N-representability conditions beyond T1 and T2: the π electrons of para-benzyne

para-benzyne (C₆H₄, SMILES [c]1cc[c]cc1, with its heavy atoms numbered from the left). Bond lengths in Å: C1–C2, C3–C4, C4–C5, C1–C6 1.34; C2–C3, C5–C6 1.45. We keep 6 electrons in 6 atom-centred combinations of RHF/6-31G* orbitals, and freeze the other 34. They are 1 = p(C1), 2 = p(C2), 3 = p(C3), 4 = p(C4), 5 = p(C5), 6 = p(C6).

H = Σ h_pq E_pq + ½ Σ (pq|rs)(E_pq E_rs − δ_qr E_ps), where E_pq = a_p†a_q + b_p†b_q, and a and b annihilate up and down electrons. Our bounds are for this finite model, defined by these rounded integrals, with h_pq = h_qp, (pq|rs) = (qp|rs) = (rs|pq) and all others zero. Repulsion integrals under 2 were replaced by their mean field. All energies are in millihartree.
h11 = −1596, h22 = −1613, h33 = −1613, h44 = −1596, h55 = −1613, h66 = −1613, h12 = −144, h13 = 5, h14 = −11, h15 = 5, h16 = −144, h23 = −117, h24 = 5, h25 = −11, h26 = 8, h34 = −144, h35 = 8, h36 = −11, h45 = −144, h46 = 5, h56 = −117
(11|11) = 641, (11|22) = 336, (11|33) = 208, (11|44) = 186, (11|55) = 208, (11|66) = 336, (22|22) = 627, (22|33) = 319, (22|44) = 208, (22|55) = 181, (22|66) = 209, (33|33) = 627, (33|44) = 336, (33|55) = 209, (33|66) = 181, (44|44) = 641, (44|55) = 336, (44|66) = 208, (55|55) = 627, (55|66) = 319, (66|66) = 627
(12|12) = 5, (16|16) = 5, (23|23) = 5, (34|34) = 5, (45|45) = 5, (56|56) = 5
(11|12) = −9, (11|13) = 2, (11|14) = 2, (11|15) = 2, (11|16) = −9, (11|23) = −3, (11|26) = 2, (11|56) = −3, (22|12) = −8, (22|13) = 2, (22|16) = −4, (22|23) = −10, (22|24) = 2, (22|25) = 4, (22|26) = 3, (22|34) = −3, (33|12) = −3, (33|13) = 2, (33|23) = −10, (33|24) = 2, (33|34) = −8, (33|35) = 3, (33|36) = 4, (33|45) = −4, (44|14) = 2, (44|23) = −3, (44|24) = 2, (44|34) = −9, (44|35) = 2, (44|45) = −9, (44|46) = 2, (44|56) = −3, (55|15) = 2, (55|16) = −3, (55|25) = 4, (55|34) = −4, (55|35) = 3, (55|45) = −8, (55|46) = 2, (55|56) = −10, (66|12) = −4, (66|15) = 2, (66|16) = −8, (66|26) = 3, (66|36) = 4, (66|45) = −3, (66|46) = 2, (66|56) = −10

We want a narrow window on the energy E of the lowest singlet. What should we reach for if even the three-index conditions T1 and T2 aren't enough? The variational 2-RDM (two-electron reduced density matrix) lower bound, or bootstrap, is a semidefinite program. Its unknowns are the one- and two-body moments (expectation values), and it minimizes ⟨H⟩ under conditions that the true state meets. The moments that it finds, the minimizer, need not be those of any state. They can be taken real, and averaged over spin rotations. We start with the sum rules ⟨N⟩ = 6, ⟨E_pq N⟩ = 6⟨E_pq⟩ and ⟨S²⟩ = 0, and with ⟨O†O⟩ ≥ 0 for every O that removes two electrons (the P condition), adds two (Q) or moves one (G). Once we have added the three-index conditions, we set a target for the gap. At each step we try several further conditions, and keep the cheapest that meets the target, or else the cheapest that gains at least three quarters as much as the best.

For orbital 1, say, α1 = a1†a1, β1 = b1†b1, α1′ = 1 − α1, n1 = E11, q1 = n1 − 1, and S1 is its spin. A configuration lists the number of electrons in each orbital. The upper bound comes from a trial state, here the lowest singlet eigenvector, at −6651.001. Its main configurations, with their weights rounded down, are 111111 22.2%, 112011 3.7%, 021111 3.7%, 111021 3.7%, 011112 3.7%, 211110 2.8%. Numbers are computed in floating point unless they are called proved. Proved bounds are rounded outwards. Unproved energies and gains can be off by 1 in their last digit, as we round them so that they add up. Working uses the printed numbers, an expectation value given without working uses the unrounded moments, and a 0 may be a small number rounded.

P, Q and G give −6662.490, which leaves a gap of 11.489. We show a few of the moments, rounded, in units of 10⁻⁴. We mostly pick ones that differ a lot from the trial state's, or that a test below depends on.
moment | meaning | trial state | minimizer
S1·S2 | spin correlation of p(C1) and p(C2) | −2507 | −2662
S1·S4 | spin correlation of p(C1) and p(C4) | −632 | −396
S2·S5 | spin correlation of p(C2) and p(C5) | −1072 | −819
S3·S6 | spin correlation of p(C3) and p(C6) | −1072 | −819
E21² | a pair from p(C1) to p(C2) | 1591 | 1453
E61² | a pair from p(C1) to p(C6) | 1591 | 1453
E52E63 | electrons from p(C2) to p(C5) and from p(C3) to p(C6) | 882 | 699
Against the trial state, the minimizer changes the terms of H that move no electrons by −22.43. Among the others, it saves most on moving a pair from p(C1) to p(C2) (−0.07), then a pair from p(C1) to p(C6) (−0.07), then a pair from p(C3) to p(C4) (−0.07).

Erdahl's T1 condition is ⟨O†O + OO†⟩ ≥ 0 for any sum O of products of three annihilators. The three-body terms cancel. T2 is like T1, but for products of a creator followed by two annihilators. The negative eigenvalues of the whole T1 matrix, over spin orbitals, add up to −3594 in those units, with most weight on products of the orbitals 126 (6%), 345 (6%), 123 (5%) and 156 (5%). Those of T2 add up to −17762, led by 2†34 (1%), 3†12 (1%), 5†16 (1%) and 6†45 (1%).

To find the numbered tests, we scan thousands of simple inequalities at the minimizer, and pick a few that it breaks, favouring short ones with a large estimated gain.

(1) This tests the amplitude for moving two electrons from p(C1) and p(C3) to p(C4) and p(C6) with the T1 operators u = a1a2a3, v = a1a5a6 and w = a2a4a6, writing (u,v) for ⟨u†v + vu†⟩.
(u,u) = ⟨α1α2α3 + α1′α2′α3′⟩ = ⟨¼ + ¼ q1q2 + ¼ q1q3 + ¼ q2q3 + ⅓ S1·S2 + ⅓ S1·S3 + ⅓ S2·S3⟩ = 169
(v,v) = ⟨α1α5α6 + α1′α5′α6′⟩ = ⟨¼ + ¼ q1q5 + ¼ q1q6 + ¼ q5q6 + ⅓ S1·S5 + ⅓ S1·S6 + ⅓ S5·S6⟩ = 169
(w,w) = ⟨α2α4α6 + α2′α4′α6′⟩ = ⟨¼ + ¼ q2q4 + ¼ q2q6 + ¼ q4q6 + ⅓ S2·S4 + ⅓ S2·S6 + ⅓ S4·S6⟩ = 3096
(u,v) = ⟨a5†a6†a3a2⟩ = ⟨⅙ E52E63 − ⅙ E62E53⟩ = 138
(u,w) = ⟨−a4†a6†a3a1⟩ = ⟨−⅙ E41E63 + ⅙ E61E43⟩ = 774
(v,w) = ⟨a1†a5†a4a2⟩ = ⟨⅙ E12E54 − ⅙ E52E14⟩ = 774
For O = 2u + 2v − w, (O,O) = 4(169) + 4(169) + 3096 + 8(138) − 4(774) − 4(774) = −640, which is impossible. The trial state gives 305.

T2′ extends T2 by letting each of its two squares add its own single annihilators, on any of the same orbitals, to O.
Adding all of T1, which costs 2695, leaves 2.326. Adding all of T2′ as well, which costs 30201, leaves 0.377.

Step 1. Together they give −6651.378, which leaves a gap of 0.377. We set a target of 0.04.
moment | meaning | trial state | minimizer
q1q3 | excess electrons in p(C1) times excess electrons in p(C3) | 54 | 63
S2·S5 | spin correlation of p(C2) and p(C5) | −1072 | −1065
S3·S6 | spin correlation of p(C3) and p(C6) | −1072 | −1065
E52 | an electron from p(C2) to p(C5) | −3101 | −3094
E63 | an electron from p(C3) to p(C6) | −3101 | −3094
Against the trial state, the minimizer changes the terms of H that move no electrons by −1.34. Among the others, it saves most on moving an electron from p(C2) to p(C5) (−0.01), then an electron from p(C3) to p(C6) (−0.01), then an electron from p(C1) to p(C4) (−0.01).

We can ask that a few orbitals have a positive reduced density matrix, with only the electron numbers and spins that the other orbitals can complete. Its higher moments are new unknowns, shared with any other condition on those orbitals. Three-positivity is ⟨O†O⟩ ≥ 0 for every O with terms of degree one and three, with the three-body moments as new unknowns.
A condition's cost is its number of Lagrange multipliers: one for an equation or inequality, and r(r + 1)/2 for each spin block with r rows, which makes 2034 for P, Q and G. Its least eigenvalue is that of its matrix at the current minimizer, in the moments' units, with a row for each distinct product of operators. Its gain is the rise in the bound when we add it and solve again. A density matrix has a row for each allowed state. Higher moments are chosen to make the least eigenvalue as large as possible, even where kept conditions share them.
To search for good orbitals for a type and size of condition, we find its least eigenvalue on up to 20 sets, and try those where it is lowest.
condition | cost | least eigenvalue | gain
density matrix of {3,4,5} | 105 | 0.32 | 0.000
density matrix of {1,2,3,6} | 860 | −0.03 | 0.044
density matrix of {1,2,5,6} | 860 | −0.03 | 0.044
density matrix of {3,4,5,6} | 860 | −0.03 | 0.044
density matrices of all triples | 2100 | 0.32 | 0.000
three-positivity on {1,2,5,6} | 5732 | 0.01 | 0.000
three-positivity on {1,2,3,5,6} | 21330 | −1.3 | 0.136
three-positivity on {2,3,4,5,6} | 21330 | −1.3 | 0.136
We keep three-positivity on {1,2,3,5,6}, and the gap falls to 0.241.

Step 2. The unit is now 10⁻⁵.
moment | meaning | trial state | minimizer
q3q5 | excess electrons in p(C3) times excess electrons in p(C5) | 691 | 764
S2·S5 | spin correlation of p(C2) and p(C5) | −10723 | −10650
S3·S6 | spin correlation of p(C3) and p(C6) | −10723 | −10650
E52 | an electron from p(C2) to p(C5) | −31014 | −30965
E63 | an electron from p(C3) to p(C6) | −31014 | −30965

The Brillouin conditions are ⟨[H, E_pq]⟩ = 0, which holds in any eigenstate.
condition | cost | least eigenvalue | gain
Brillouin conditions | 15 | – | 0.000
density matrix of {3,4,5} | 105 | 3.3 | 0.000
density matrix of {1,3,4,5} | 860 | −0.17 | 0.018
density matrix of {2,3,4,5} | 860 | −0.20 | 0.048
density matrix of {3,4,5,6} | 860 | −0.20 | 0.048
three-positivity on {3,4,5,6} | 5732 | 1.4 | 0.000
three-positivity on {1,2,3,4,5} | 21330 | −8.4 | 0.072
three-positivity on {2,3,4,5,6} | 21330 | −12 | 0.098
We keep three-positivity on {2,3,4,5,6}, and the gap falls to 0.143.

Step 3.
moment | meaning | trial state | minimizer
S2·S3 | spin correlation of p(C2) and p(C3) | −23089 | −23146
S2·S5 | spin correlation of p(C2) and p(C5) | −10723 | −10683
S5·S6 | spin correlation of p(C5) and p(C6) | −23089 | −23146
E52 | an electron from p(C2) to p(C5) | −31014 | −30983
E63 | an electron from p(C3) to p(C6) | −31014 | −30983

condition | cost | least eigenvalue | gain
density matrix of {3,4,5} | 105 | 3.5 | 0.000
density matrix of {1,2,3,4} | 860 | −0.04 | 0.007
density matrix of {1,3,4,5} | 860 | −0.04 | 0.002
density matrix of {1,4,5,6} | 860 | −0.04 | 0.007
three-positivity on {1,2,5,6} | 5732 | 3.6 | 0.000
three-positivity on {1,2,3,4,5} | 21330 | −3.9 | 0.013
three-positivity on {1,2,4,5,6} | 21330 | −3.9 | 0.013
three-positivity on {1,3,4,5,6} | 21330 | −3.9 | 0.013
We keep three-positivity on {1,2,3,4,5}, and the gap falls to 0.130.

We stop here, as the program now has too many unknowns.

These three additions cost 63990, and fall short of the target. Leaving out each addition in turn would lose 0.086, 0.039 and 0.013. With our additions but without T2′, the gap would be 0.135.

For the conditions that we kept, the Lagrange multipliers write H as a constant plus terms with nonnegative expectation values (a sum-of-squares certificate, too long to print). Rounding them and the trial state, checking in exact arithmetic and rounding the result outwards proves −6651.132 ≤ E ≤ −6651.000.
Evaluating the certificate in the trial state shows where the remaining gap is, rounded so as to add up: 0.001 in G, 0.014 in all of T2′, 0.051 in three-positivity on {1,2,3,5,6}, 0.044 in three-positivity on {2,3,4,5,6} and 0.020 in three-positivity on {1,2,3,4,5}. The other conditions have under 0.001 each.